A moment hierarchy for Fe₈ as a sulfide-bridged trigonal prism with both ends capped

Sites 1, 2, 3, 4 are Fe³⁺ (s = 5/2); sites 5, 6, 7, 8 are Fe²⁺ (s = 2). H = Σ J Sᵢ·Sⱼ over 15 bonds (model values, cm⁻¹):
J = 300 on 1–2, 1–3, 1–4, 2–3, 2–4, 3–4
J = 100 on 2–5, 3–6, 4–7, 5–6, 5–7, 5–8, 6–7, 6–8, 7–8
It has 810,000 states and 6 site symmetries. Enclose its ground-state energy E₀.

Bounds, including those in the coupled state's steps, are rounded outwards (lower ones down, upper ones up). Gaps and percentages come from the printed bounds.

Luttinger–Tisza. As a matrix, J + diag(μ) ⪰ 0 for μ = 300 on {1}, 383 on {2,3,4}, 221 on {5,6,7} and 100 on {8}. Then H + ½Σ μSᵢ² is a sum of squares, and E₀ ≥ −½Σ μ s(s+1) = −½(300×8.75 + 3×383×8.75 + 3×221×6 + 100×6) ≥ −8628.4. With s² instead, unentangled states have ⟨H⟩ ≥ −6054.2.

Or split H into solvable pieces and their symmetry images, and add up the minima. S(A) sums the spins on the sites A:
  150 S(1,2,3,4)² ≥ 0
  50 S(5,6,7,8)² ≥ 0
  100 S₂·S₅ ≥ −100×2×(5/2 + 1) = −700; likewise S₃·S₆ and S₄·S₇
Subtract the squares' s(s+1) terms, 600×8.75 + 200×6 = 6450. So E₀ ≥ −3×700 − 6450 = −8550. Luttinger–Tisza's optimum would make 100 S₂·S₅ ≈ −725, below its minimum.

From above, couple spins of sizes a and b to c (a ⊗ b → c), step by step. In a coupled state Sᵢ acts as gᵢS(A) (projection theorem), with g = 1 at first. Joining A to B adds the energy K times the product S(A)·S(B), where K = Σ J gᵢgⱼ over the bonds between them:
  Align S(2,4) to 5: g = 1/2, inner bonds 300×6.25 = 1875.
  Align S(5,7) to 4: g = 1/2, inner bonds 100×4 = 400.
  S₁ with S(2,4), 5/2 ⊗ 5 → 5/2: product (8.75 − 8.75 − 30)/2 = −15, K = 2×300×(1/2) = 300, energy −4500; g scales by (8.75 − 15)/8.75 = −5/7 and 12/7.
  S(1,2,4) with S₆, 5/2 ⊗ 2 → 9/2: product (24.75 − 8.75 − 6)/2 = 5, K = 0, energy 0; g scales by (8.75 + 5)/24.75 = 5/9 and 4/9.
  S(1,2,4,6) with S₃, 9/2 ⊗ 5/2 → 2: product (6 − 24.75 − 8.75)/2 = −13.75, K = 300×(−25/63) + 2×300×(10/21) + 100×(4/9) = 1900/9, energy −26125/9; g scales by (24.75 − 13.75)/6 = 11/6 and −5/6.
  S(1,2,3,4,6) with S₈, 2 ⊗ 2 → 4: product (20 − 6 − 6)/2 = 4, K = 100×(22/27) = 2200/27, energy 8800/27; g scales by 1/2 and 1/2.
  S(1,2,3,4,6,8) with S(5,7), 4 ⊗ 4 → 0: product (0 − 20 − 20)/2 = −20, K = 2×100×(55/126)×(1/2) + 2×100×(11/27)×(1/2) + 2×100×(1/2)×(1/2) = 25400/189, energy < −2687.8.
So E₀ ≤ 1875 + 400 − 4500 − 26125/9 + 8800/27 − 2687.8 < −7489.6, with S = 0.

Matrix-product states of spin 0 keeping 10, 30 and 85 multiplets (2 s) certify E₀ ≤ −7652.0, −7690.2 and −7708.1. From below, minimize ⟨H⟩ over moments that obey ⟨O†O⟩ ≥ 0 for O in a growing span of operators, and two commutator conditions that any ground state meets. Quadratics are Sᵢ·Sⱼ, Sᵢ×Sⱼ and the symmetric traceless tensors SᵢᵃSⱼᵇ (also with i = j). Gaps are relative to the best trial energy, −7708.1:
  the identity and the 8 spins, which is Luttinger–Tisza with the best μ (9 moments, <0.1 s): E₀ ≥ −8623.8, gap 12%
  + quadratics on the 15 bonds (78 moments, <0.1 s): E₀ ≥ −7827.3, gap 1.5%
  + quadratics on 27 pairs within distance 2 (100 moments, 0.2 s): E₀ ≥ −7812.1, gap 1.3%
  + quadratics on all 28 pairs (100 moments, 0.2 s): E₀ ≥ −7812.0, gap 1.3%
  + ⟨[H, Sᵢ·Sⱼ×Sₖ]⟩ = 0 (100 moments, 0.1 s): E₀ ≥ −7810.2, gap 1.3%
  + ⟨[O†, [H, O]]⟩ ≥ 0 (100 moments, 0.5 s): E₀ ≥ −7797.3, gap 1.2%
  + Sᵢ(Sⱼ·Sₖ) and Sᵢ·Sⱼ×Sₖ on connected sites (556 moments, 2 s): E₀ ≥ −7737.5, gap 0.38%
So −967.19 ≤ E₀/8 ≤ −963.51. Entanglement gains at least −6054.2 + 7708.1 = 1653.9 cm⁻¹, and the enclosure's width, 29.4, is 1.8% of that.

The quadratics gain 811.8 in reaching −7812.0. That bound falls to −7876.7 (8% of the gain lost) without Sᵢ·Sⱼ, falls to −8533.5 (89% of the gain lost) without Sᵢ×Sⱼ and barely changes without the tensors.

Uncertified mean ⟨Sᵢ·Sⱼ⟩ in the last relaxation (trial state in brackets), for 25 of the 28 pairs:
  distance 1: −2.93 (−2.85) on 3 pairs like 1–2, −2.57 (−2.64) on 3 pairs like 2–3, −5.62 (−5.57) on 3 pairs like 2–5, −1.66 (−1.73) on 3 pairs like 5–6, −2.00 (−1.93) on 3 pairs like 5–8
  distance 2: 1.73 (1.66) on 3 pairs like 1–5, 1.61 (1.64) on 6 pairs like 2–6
  distance 3: −5.13 (−5.19) on 1–8
The pieces' gap of 11% arises as the trial state's unrounded correlations give 150 S(1,2,3,4)² ≈ 309 against 0, 50 S(5,6,7,8)² ≈ 103 against 0 and 100 S₂·S₅ ≈ −557 against −700.

With ⟨H⟩ at most the trial energy, quadratics and commutators certify that in any ground state ⟨Sᵢ·Sⱼ⟩, averaged over the 3 pairs like 2–3, is in [−3.13, −1.95], out of [−8.75, 6.25]. Likewise S(S+1) ≤ 2.7, so the total spin is at most 1.